Lower bounds from spin-reflection positivity for an 11-site piece of the square lattice in the extended Hubbard model

The sites, with one orbital each, lie on a square grid:

             1
 2   3   4   5   6   7
 8   9          10  11

The 12 nearest-neighbour bonds are 2–3–4–5–6–7, 8–9, 10–11, 1–5, 2–8, 3–9, 6–10 and 7–11. The Hamiltonian is H = −t Σ hᵢⱼ + U Σ nᵢ↑nᵢ↓ + V Σ (nᵢ − 1)(nⱼ − 1), where hᵢⱼ = Σσ (c†ᵢσ cⱼσ + h.c.) hops along a bond. Here t = 1, U = 8 and V = 1.5 on the bonds, so energies are in units of t.

E(M) is the lowest energy of this finite lattice model with 11 electrons and Sᶻ = M, that is, with total spin at least M. We certify these energies and the spin gap.

Bounds are rounded outwards (lower ones down, upper ones up), unless marked ≈. Differences and percentages come from the printed numbers, and errors marked < are rounded up.

Sites 1, 2, 4, 6, 9 and 11 form one sublattice, against five in the other, and we start from half the difference, M = 1/2. Exchange particles and holes for the down spins, with a sign on one sublattice. A state becomes a 462×462 matrix W, indexed by the occupations a of six up electrons and b of six down holes. H acts as L(W) = TW + WT + D∘W, where T is the spinless hopping, ∘ multiplies entries, and D(a, b) = ½Σᵢⱼ Vᵢⱼ(aᵢ − bᵢ)(aⱼ − bⱼ) with Vᵢᵢ = 8. Moving one electron from site 1 to 5 costs D = 8 − 1.5 = 6.5. The matrix V has no eigenvalue below 4.53, so the cross term −a·Vb is minus a Gram matrix.

Replacing a Hermitian W by |W| can't raise that term and changes no other, so some lowest state has W₀ ⪰ 0 (Lieb). If W ≻ 0 and L(W) ⪰ eW, then E(1/2) tr(W₀W) = tr(W₀L(W)) ≥ e tr(W₀W). This matrix form of Barta's bound needs only 462×462 factorizations for 213,444 amplitudes. The one-electron levels are ±2.313, ±2.097, ±1.414, ±0.505 and 0 (three times). W = 1 has L(W) = 2T, so the lowest six give e ≈ 2×(−6.329) = −12.658. The best determinant found gives −3.49133 and a converged Lanczos vector −4.36282. Errors below are measured from the latter, as shares of the correlation energy between the two, 0.87149.

The matrix exp(−βT) is a projected spin-density-wave state, and multiplying its entries by exp(−gD), a Jastrow factor, keeps it positive. With tr W² = 1 and δ = 10⁻⁷ added to the diagonal, the largest e and the Rayleigh quotient bracket E(1/2) (a dash is below −100):

β | g = 0 | g = 0.05 | g = 0.1 | g = 0.2 | g = 0.3
0.15 | [−7.7, −2.8] | [−8.9, −2.2] | [−9.8, −1.7] | [−11.1, −0.9] | [−11.8, −0.5]
0.3 | [−8.3, −3.73] | [−6.2, −3.50] | [−7.6, −2.9] | [−9.7, −1.8] | [−11.1, −1.0]
0.4 | [−21, −3.51] | [−5.9, −3.81] | [−6.5, −3.47] | [−9.0, −2.2] | [−10.6, −1.3]
0.7 | [−97, −1.5] | [−21, −3.42] | [−6.1, −3.99] | [−7.4, −3.2] | [−9.6, −1.9]
1.5 | [–, 2.1] | [−47, −1.4] | [−16, −3.3] | [−7.2, −3.86] | [−8.9, −2.6]
3 | [–, 3.6] | [−58, −0.2] | [−23, −2.6] | [−10.7, −3.83] | [−9.6, −2.7]

The best lower bound here, at β = 0.4 and g = 0.05, errs by 176%, and the best upper bound, at β = 0.7 and g = 0.1, by 43%. Lanczos vectors grown from W = 1 needn't be positive, so δ is tuned for their lower bounds.

steps | least eigenvalue of W | δ | E(1/2) ≥ | error | E(1/2) ≤ | error
4 | −8×10⁻⁴ | 0.03 | −6.06 | 195% | −3.780 | 67%
8 | −0.02 | 0.1 | −7.77 | 391% | −4.171 | 22%
12 | −0.01 | 0.1 | −9.11 | 545% | −4.284 | 9.0%
16 | −0.009 | 0.1 | −10.98 | 759% | −4.333 | 3.4%
24 | −0.004 | 0.03 | −10.99 | 760% | −4.3597 | 0.36%
32 | −5×10⁻⁴ | 0.001 | −7.26 | 332% | −4.36249 | 0.038%
48 | −10⁻⁵ | 10⁻⁴ | −5.57 | 139% | −4.36282 | <0.002%

After 159 Lanczos steps, W's eigenvalues begin 0.486, 0.371, 0.255, 0.206 and 0.201. With δ = 10⁻¹⁰ it proves −4.36283 ≤ E(1/2) ≤ −4.36282, in 3.0 s. Other sectors go the same way.

M | size of W | free electrons | E(M) ≥ | E(M) ≤ | E(M) − E(M − 1)
1/2 | 462 | −12.658 | −4.3629 | −4.3628 | –
3/2 | 330 | −12.658 | −4.0685 | −4.0684 | [0.2943, 0.2945]
5/2 | 165 | −11.648 | −3.5792 | −3.5791 | [0.4892, 0.4894]
7/2 | 55 | −8.820 | −2.6801 | −2.6800 | [0.8990, 0.8992]
9/2 | 11 | −4.626 | −1.3853 | −1.3852 | [1.2947, 1.2949]
11/2 | 1 | 0.000 | 0.0000 | 0.0000 | [1.3852, 1.3853]

So the ground state is a doublet, and the lowest state of higher spin is 0.2943 to 0.2945 above it, against 0.000 for free electrons.